A two-dimensional exciton near a dielectric interface

At the distance d = 0.5 begins a medium with 1/9 times the permittivity, so v = 1/r + 0.8/√(r² + 1). In excitonic units the relative motion in the continuum plane has H = −½∇² + V, with V = −v. Enclose E, the third level with angular momentum m = 0.

Bounds are rounded outwards (lower ones down, upper ones up), and coefficients so as to lower each tangent and raise the parabola. Gaps and percentages come from the printed numbers.

Near 0, v ≈ 1/r + 0.8, and far out v ≈ 1.8/r − 0.4/r³. Since V ≥ −1.8/r, the Coulomb level with two nodes, n = 5/2, gives E ≥ −1.8²/(2·2.5²) = −162/625. V is convex in 1/r, so it lies above its tangent at r = 3.7, −0.0143 − 1.72/r. Hence E ≥ −0.0143 − 1.72²/(2·2.5²) ≥ −0.251. V is concave in r², so it lies below the parabola −0.1924 + 0.0003269r² that touches at r = 14. Its frequency is ω = √0.0006538, so E ≤ −0.1924 + 5ω ≤ −0.0645.

Some values, each from the unrounded v:
r | r·v | V | tangent | parabola
0.2 | 1.16 | −5.78 | −8.61 | −0.192
0.6 | 1.41 | −2.35 | −2.88 | −0.192
2 | 1.72 | −0.858 | −0.874 | −0.191
3 | 1.76 | −0.586 | −0.588 | −0.189
5 | 1.78 | −0.357 | −0.358 | −0.184
6 | 1.79 | −0.298 | −0.301 | −0.181
10 | 1.80 | −0.180 | −0.186 | −0.160
20 | 1.80 | −0.0900 | −0.100 | −0.0616
30 | 1.80 | −0.0600 | −0.0716 | 0.102

Temple's E ≥ ⟨H⟩ − variance/(ρ − ⟨H⟩) needs a floor ρ under all but three levels of m = 0. The tangent at r = 7, with n = 7/2, gives −0.0023 − 1.777²/(2·3.5²) ≥ −0.1312. That is used as ρ.

Lehmann's and Ritz's bounds from (1 + (α − 2)r)exp(−αr), with a geometric sequence of α chosen afresh in each row. The moments (uncertified) are Ritz's, and the variance is that of the mixture with the highest Temple bound. Gaps are relative to the binding at the best upper bound.
functions | first α | ratio | ⟨r⟩ | ⟨v⟩ | variance | lower | upper | gap/binding | seconds, given the α
3 | 0.63 | 1.2 | 6.27 | 0.411 | 6.4e-5 | −0.21178 | −0.21097 | 0.0038 | 0.04
4 | 0.6 | 1.2 | 6.38 | 0.403 | 3.6e-5 | −0.21154 | −0.21111 | 0.0020 | 0.05
5 | 0.5 | 1.5 | 6.56 | 0.397 | 2.7e-5 | −0.21124 | −0.21095 | 0.0014 | 0.05
7 | 0.5 | 1.3 | 6.42 | 0.403 | 3.3e-6 | −0.211168 | −0.211148 | 9.5e-5 | 0.07
10 | 0.6 | 1.2 | 6.42 | 0.403 | 3.1e-8 | −0.21115611 | −0.21115572 | 1.8e-6 | 0.09
14 | 0.5 | 1.2 | 6.42 | 0.403 | 6.2e-11 | −0.21115572796 | −0.21115572723 | 3.5e-9 | 0.1

So −0.21115572796 ≤ E ≤ −0.21115572723. Half of the variance comes from r < 2.5 with three functions, and from r < 1.3 with 14. Relative to the binding energy, the earlier lower bounds fall short of the best upper one by 23% (Coulomb) and 19% (tangent).

Varying d:
d | tangent | parabola | lower | upper
0.175 | −0.2584 | −0.0647 | −0.22789 | −0.22786
0.35 | −0.2552 | −0.0646 | −0.21754 | −0.21753
0.5 | −0.251 | −0.0645 | −0.21116 | −0.21115
0.7 | −0.2447 | −0.0644 | −0.20407 | −0.20406
1.4 | −0.2197 | −0.0636 | −0.18537 | −0.18536